Testing a local energy with a kink for a linear-plus-quartic potential on the line

(a) A particle on the line has H = −d²/dx² + V with V = x⁴/2 − |x|/2 (ħ²/2m = 1). E₀ is its lowest energy. It is claimed that ξ = exp(2|x| − 73x²/40 + 7|x|³/30) has Hξ/ξ ≥ C = −7/20 for x ≠ 0, and hence that E₀ ≥ C. Check the argument and its conclusion.
(b) As in (a), with V = 4x⁴ − |x|/2, ξ = exp(2|x| − 23x²/8 + 2|x|³/3) and C = 7/4.
(c) As in (a), with V = 9x⁴ − |x|/2, ξ = exp(2|x| − 27x²/8 + |x|³) and C = 11/4.

Bounds are rounded outwards (lower ones down, upper ones up). Gaps and percentages come from the rounded numbers as printed.

(a) The ground state has no node, so work among even states. By symmetry all formulas are written for x > 0.

With W = −ξ′/ξ = −7x²/10 + 73x/20 − 2 and U = V + W′ − W²,
  W′ = 73/20 − 7x/5 and W² = 49x⁴/100 − 511x³/100 + 6449x²/400 − 73x/5 + 4
  U = x⁴/100 + 511x³/100 − 6449x²/400 + 127x/10 − 7/20
  U + 7/20 = x(x − 3/2)²(x/100 + 57/50) + 4x(x − 509/320)² + 15x/1024 ≥ 0
so the premise is right. But W jumps from 2 to −2 at the origin, which adds −4δ(x) to U. The argument proves only H + 4δ(x) ≥ −7/20.

For real W(x), integrating ‖ψ′ + Wψ‖² by parts gives H = A†A + U, with A = d/dx + W and U = V + W′ − W² (W(0) = 0 leaves no boundary term). As A†A ≥ 0, E₀ ≥ inf U, and a number lies under U if the difference can be written with no negative term. With W = ax, U = x⁴/2 − a²x² − x/2 + a, and inf U is largest near a = 0.673. For W = x/2,
  W′ = 1/2 and W² = x²/4
  U = x⁴/2 − x²/4 − x/2 + 1/2
  U − 7/50 = x⁴/2 − x²/4 − x/2 + 9/25 = (1/2)(x² − 3/5)² + (7/20)(x − 5/7)² + 1/700 ≥ 0
so E₀ ≥ 7/50 = 0.14. That exceeds C, so the conclusion happens to be true.

Upper bound. The mean energy of any trial state is at least E₀. The state ψ = e^(−a²x²/2) has ⟨xⁿ⁺²⟩/⟨xⁿ⟩ = (n + 1)/(2a²) and ⟨x⟩ = 1/(√π·a), and kinetic energy a²/2. So ⟨H⟩ = a²/2 + 3/(8a⁴) − 1/(2√π·a), which has a minimum near a = 1.03, and a = 1 gives E₀ ≤ 1/2 + 3/8 − 1/(2√π) = 7/8 − 1/(2√π) < 0.593.

So 0.140 ≤ E₀ ≤ 0.593, a gap of 57% of the zero-point energy (0.796). Numerically (uncertified) E₀ ≈ 0.5602. On the same scale the lower bound misses it by 53%, and the upper by 4.1%. C = −0.35 lies below the numerical E₀ by 114% of that scale.

(b) With W = −ξ′/ξ = −2x² + 23x/4 − 2 and U = V + W′ − W²,
  W′ = 23/4 − 4x and W² = 4x⁴ − 23x³ + 657x²/16 − 23x + 4
  U = 23x³ − 657x²/16 + 37x/2 + 7/4
  U − 7/4 = 23x³ − 657x²/16 + 37x/2 = 23x(x − 657/736)² + 4063x/23552 ≥ 0
so the premise is right. But W jumps from 2 to −2 at the origin, which adds −4δ(x) to U. The argument proves only H + 4δ(x) ≥ 7/4.

The state ψ = e^(−a²x²/2) has ⟨xⁿ⁺²⟩/⟨xⁿ⟩ = (n + 1)/(2a²) and ⟨x⟩ = 1/(√π·a), and kinetic energy a²/2. So ⟨H⟩ = a²/2 + 3/a⁴ − 1/(2√π·a), which has a minimum near a = 1.49, and a = 3/2 gives E₀ ≤ 9/8 + 16/27 − 1/(3√π) < 1.530. That is less than C, so the conclusion is false.

A valid lower bound. With W = bx² + ax, U = (4 − b²)x⁴ − 2abx³ − a²x² + (2b − 1/2)x + a, and inf U is largest near a = 1.32 and b = 0.864. For W = x² + 13x/10,
  W′ = 2x + 13/10 and W² = x⁴ + 13x³/5 + 169x²/100
  U = 3x⁴ − 13x³/5 − 169x²/100 + 3x/2 + 13/10
  U − 13/10 = 3x⁴ − 13x³/5 − 169x²/100 + 3x/2 = x(x − 4/5)²(3x + 1679/800) + (81/800)x(x − 56/45)² ≥ 0
so E₀ ≥ 13/10 = 1.3.

So 1.300 ≤ E₀ ≤ 1.530, a gap of 14% of the zero-point energy (1.61). Numerically (uncertified) E₀ ≈ 1.4878. On the same scale the lower bound misses it by 12%, and the upper by 2.6%. C = 1.75 lies above the numerical E₀ by 16% of that scale.

(c) With W = −ξ′/ξ = −3x² + 27x/4 − 2 and U = V + W′ − W²,
  W′ = 27/4 − 6x and W² = 9x⁴ − 81x³/2 + 921x²/16 − 27x + 4
  U = 81x³/2 − 921x²/16 + 41x/2 + 11/4
  U − 11/4 = 81x³/2 − 921x²/16 + 41x/2 = (81/2)x(x − 307/432)² + 215x/4608 ≥ 0
so the premise is right. But W jumps from 2 to −2 at the origin, which adds −4δ(x) to U. The argument proves only H + 4δ(x) ≥ 11/4.

The state ψ = e^(−a²x²/2) has ⟨xⁿ⁺²⟩/⟨xⁿ⟩ = (n + 1)/(2a²) and ⟨x⟩ = 1/(√π·a), and kinetic energy a²/2. So ⟨H⟩ = a²/2 + 27/(4a⁴) − 1/(2√π·a), which has a minimum near a = 1.72, and a = 5/3 gives E₀ ≤ 25/18 + 2187/2500 − 3/(10√π) < 2.095. That is less than C, so the conclusion is false.

A valid lower bound. With W = bx² + ax, U = (9 − b²)x⁴ − 2abx³ − a²x² + (2b − 1/2)x + a, and inf U is largest near a = 1.81 and b = 1.22. For W = 6x²/5 + 9x/5,
  W′ = 12x/5 + 9/5 and W² = 36x⁴/25 + 108x³/25 + 81x²/25
  U = 189x⁴/25 − 108x³/25 − 81x²/25 + 19x/10 + 9/5
  U − 9/5 = 189x⁴/25 − 108x³/25 − 81x²/25 + 19x/10 = x(x − 2/3)²(189x/25 + 9/10) + (243/50)x(x − 5/9)² ≥ 0
so E₀ ≥ 9/5 = 1.8.

So 1.800 ≤ E₀ ≤ 2.095, a gap of 14% of the zero-point energy (2.13). Numerically (uncertified) E₀ ≈ 2.0355. On the same scale the lower bound misses it by 11%, and the upper by 2.8%. C = 2.75 lies above the numerical E₀ by 34% of that scale.